A Delsarte–Yudin test of an eigenspace embedding of the Schläfli graph as a ground state of 1/r⁶ on S¹⁹

N = 27 classical particles lie on the unit sphere in ℝ²⁰, and r is the chord between two. The energy E sums 1/r⁶ over all 351 pairs, and E₀ is its minimum. The candidate is the vertices of the Schläfli graph, which is distance-regular with intersection array {16, 5; 1, 8}, projected on the eigenspace −2 of its adjacency matrix and normalized.

Bounds are rounded outwards (lower ones down, upper ones up). Unlike other decimals, differences from a bound (also as percentages) use its printed value.

A vertex has 16, 10 others at graph distances 1, 2. The eigenvalue equation for the inner products t_i at distance i reads 16t₁ = −2, 1 + 10t₁ + 5t₂ = −2t₁, so they are −1/8, 1/10. Their squares sum to 27/20 over all vertices, which confirms the dimension 27/(27/20) = 20.

With t = x·y = 1 − r²/2, a pair has f(t) = 1/(2 − 2t)³. The zonal polynomials of S¹⁹ are P₁ = t, P₂ = (20t² − 1)/19, P₃ = (22t³ − 3t)/19, … Decimals are calculated from unrounded values, and then rounded.
t | partners n | f | P₂ | P₃
−1/8 | 16 | 64/729 | −11/304 | 85/4864
1/10 | 10 | 125/729 | −4/95 | −139/9500
So E/N = ½ Σ n f = 379/243. The candidate's structure factors S_k = 1 + Σ n P_k are S₁ = 0, S₂ = 0, S₃ = 8613/7600, so it's a 2-design. Any configuration's S_k are sums of squares, and for h = Σ c_k P_k,
2E/N = 27c₀ − h(1) + Σ n (f − h) + Σ_(k≥1) c_k S_k.
A bound needs h ≤ f and c₁, c₂, … ≥ 0.

Interpolating f at its own −1/8, −1/8, 1/10, 1/10 gives Newton coefficients 64/729, 512/2187, 36160/59049, 649600/531441, and h = 87422/531441 + 0.542427 P₁ + (133912/177147) P₂ + 1.05565 P₃. It proves E₀/N ≥ 0.9614, and misses the candidate by (c₃S₃)/2 ≈ 0.598.

In an ideal 2-design, the 26 partners would have Σt = −1, Σt² = 7/20. Radau quadrature puts them at −1 and the root of 500t + 13, that is at −1, −0.026, with weights 0.33, 25.67. Let h touch f nearby. The divided differences of f at −1, −1/20, −1/20 are
order 0: 1/64, 1000/9261, 1000/9261
order 1: 14405/148176, 20000/64827
order 2: 19225/86436
Newton's products expand as
t + 1 = 1 + P₁
(t + 1)(t + 1/20) = 1/10 + (21/20) P₁ + (19/20) P₂
So h = 0.135082 + (24505/74088) P₁ + (73055/345744) P₂. The slack f − h = (25/259308)(t + 1)(t + 1/20)²(4309 − 6028t + 2307t²)/(1 − t)³ is nonnegative on [−1, 1). Hence E₀/N ≥ (27c₀ − h(1))/2 ≈ (27 × 0.135082 − 401341/592704)/2, and
1.4850 ≤ E₀/N ≤ 1.5597.

These bounds differ by 0.0747, which is 8.9% of the 0.840 saved over random positions. Of the slack, 18.2% comes from t = −1/8 and 81.8% from t = 1/10. The candidate is not a ground state: numerical descent reaches a verified E/N ≤ 1.5099, which is below the candidate's E/N by 0.0498, or 67% of the gap. So 1.4850 ≤ E₀/N ≤ 1.5099.

Lower degrees give 1.45 (degree 1, contacts at −0.038).